³⁵Cl in the s1/2–d3/2–f7/2 shell model with a surface delta force, spin 5/2

³⁵Cl is modelled as three protons and four neutrons outside an inert ²⁸Si core, in the finite basis of the orbits 1s1/2, 0d3/2 and 0f7/2 at ε = 0, 1.3 and 3.6 MeV. They interact only through the surface delta force −4πA δ(Ω₁₂), with all radial integrals set to 1 and A = 0.7 MeV. Bound E, the lowest of the 3,744 levels with spin I = 5/2 and either parity.

Bounds are rounded outwards (lower ones down, upper ones up). Gaps come from the printed numbers, and each set of other percentages is rounded to sum to 100%, counting any unlisted rest.

Some diagonal elements of the interaction V, in MeV:
d3/2–d3/2, J = 0…3: −1.40, −0.84, −0.28, −0.84
d3/2–f7/2, J = 2…5: −2.40, −0.80, −0.53, −1.02 (T = 0) and 0, −0.27, 0, −0.85 (T = 1)
f7/2–f7/2, J = 0…7: −2.80, −1.47, −0.67, −0.69, −0.33, −0.66, −0.16, −1.14
Between J = 0 pairs in s1/2, d3/2, f7/2, V ≈ [−0.70, −0.99, −1.40; −0.99, −1.40, −1.98; −1.40, −1.98, −2.80].

Average over all determinants of protons (s1/2)² (d3/2)¹, neutrons (s1/2)² (d3/2)². Pair counts times means of the unrounded V, isospin 0 then 1, are 3·(−0.700) + 3·(−0.700) for s1/2–s1/2, 3·(−1.050) + 9·(−0.350) for s1/2–d3/2 and 1.25·(−0.840) + 1.75·(−0.467) for d3/2–d3/2. With Σε = 3.9, this centroid, taken without regard to spin, is −8.47.

H is the sum over 21 pairs of V + (ε₁ + ε₂)/6, whose lowest eigenvalues, with their (J, T), are at least −4.138 (0⁺, 1), −2.589 (1⁺, 0), −1.584 (2⁻, 0) and −1.216 (4⁻, 0). So E ≥ 21·(−4.138) ≥ −86.90. By Sasaki's bound one pair state holds at most (7 − 1)/2 = 3 pairs, so filling the multiplets gives E ≥ 9·(−4.138) + 9·(−2.589) + 3·(−1.584) ≥ −65.30.

Minimizing ⟨H⟩ over two-body density matrices that obey necessary conditions gives a lower bound. Coupled to good angular momentum, the matrix has 47 entries, with ⟨I²⟩ = 35/4 (which fixes the spin only on average) and ⟨T²⟩ ≥ 3/4. D, Q and G require ⟨O†O⟩ ≥ 0 for O = aa, a†a† and a†a, and T1 and T2 require ⟨O†O + OO†⟩ ≥ 0 for a†a†a† and a†a†a, in blocks labelled by the rank, parity and isospin of O. Where a row's optimum clearly violates a block not yet imposed, one is named.
conditions | blocks, largest size | E ≥ | gap | violated eigenvalue | time
D | 18, 4 | −60.22 | 996% | G(1⁺, 0): −2.2 | 20 ms
DQ | 36, 4 | −60.22 | 996% | G(1⁺, 0): −2.2 | 40 ms
DG | 42, 5 | −20.88 | 163% | T2(1/2⁺, 1/2): −0.16 | 40 ms
DQG | 60, 5 | −20.88 | 163% | T2(1/2⁺, 1/2): −0.16 | 40 ms
+T1 | 93, 13 | −20.86 | 163% | T2(1/2⁺, 1/2): −0.17 | 0.1 s
+T2 | 132, 38 | −17.84 | 99% | – | 0.4 s
From above, diagonalization in the better parity sector (13,960 states, 0.4 s) gives −13.19. So −17.84 ≤ E ≤ −13.19 MeV, with the lower bound from the +T2 row, whose own certificate isn't printed. Gaps to that upper bound are shares of 4.72 MeV, the trial state's gain below the centroid.

In the trial state, the DQG certificate's squares make up its gap of 7.69 MeV (G 72%, D 28%). Of its 24 G blocks, these matter most. Listed, from unrounded values, are the lowest eigenvalue at the DQ optimum, the MeV lost if the block is dropped, its squares' value in the trial state, and the main transitions in its leading square.
block | eigenvalue | loss | value | transitions
(1⁺, 0) | −2.16 | 4.7 | 2.03 | 57% d3/2→d3/2, 36% f7/2→f7/2, 5% d3/2→s1/2
(1⁺, 1) | −0.51 | 1.3 | 0.95 | 48% f7/2→f7/2, 23% d3/2→d3/2, 15% d3/2→s1/2
(3⁻, 0) | −0.86 | 1.2 | 0.47 | 42% f7/2→s1/2, 27% f7/2→d3/2, 17% s1/2→f7/2
(2⁺, 0) | −1.64 | 0.60 | 0.65 | 67% d3/2→s1/2, 32% s1/2→d3/2
(3⁺, 0) | −1.27 | 0.47 | 0.20 | 97% f7/2→f7/2
(5⁻, 0) | −0.67 | 0.23 | 0.31 | 64% f7/2→d3/2, 36% d3/2→f7/2
(2⁻, 0) | −0.67 | 0.15 | 0.28 | 76% f7/2→d3/2, 24% d3/2→f7/2
(4⁻, 0) | −0.86 | 0.15 | 0.26 | 69% f7/2→s1/2, 16% f7/2→d3/2, 11% s1/2→f7/2

The orbits' occupations (uncertified), and the number of pairs in the fullest J = 0 isotriplet:
optimum | s1/2 | d3/2 | f7/2 | pairs
DQ | 1.73 | 2.02 | 3.25 | 15.49
DQG | 1.89 | 2.46 | 2.65 | 2.61
+T1 | 1.89 | 2.44 | 2.67 | 2.63
+T2 | 2.70 | 2.70 | 1.60 | 2.60
diagonalization | 2.51 | 3.48 | 1.01 | 1.72

With ⟨H⟩ ≤ −13.19 added, the last rung proves that the lowest state has, on average, 0.27 to 3.97 nucleons in s1/2, 0.50 to 5.48 in d3/2 and 0.13 to 4.16 in f7/2.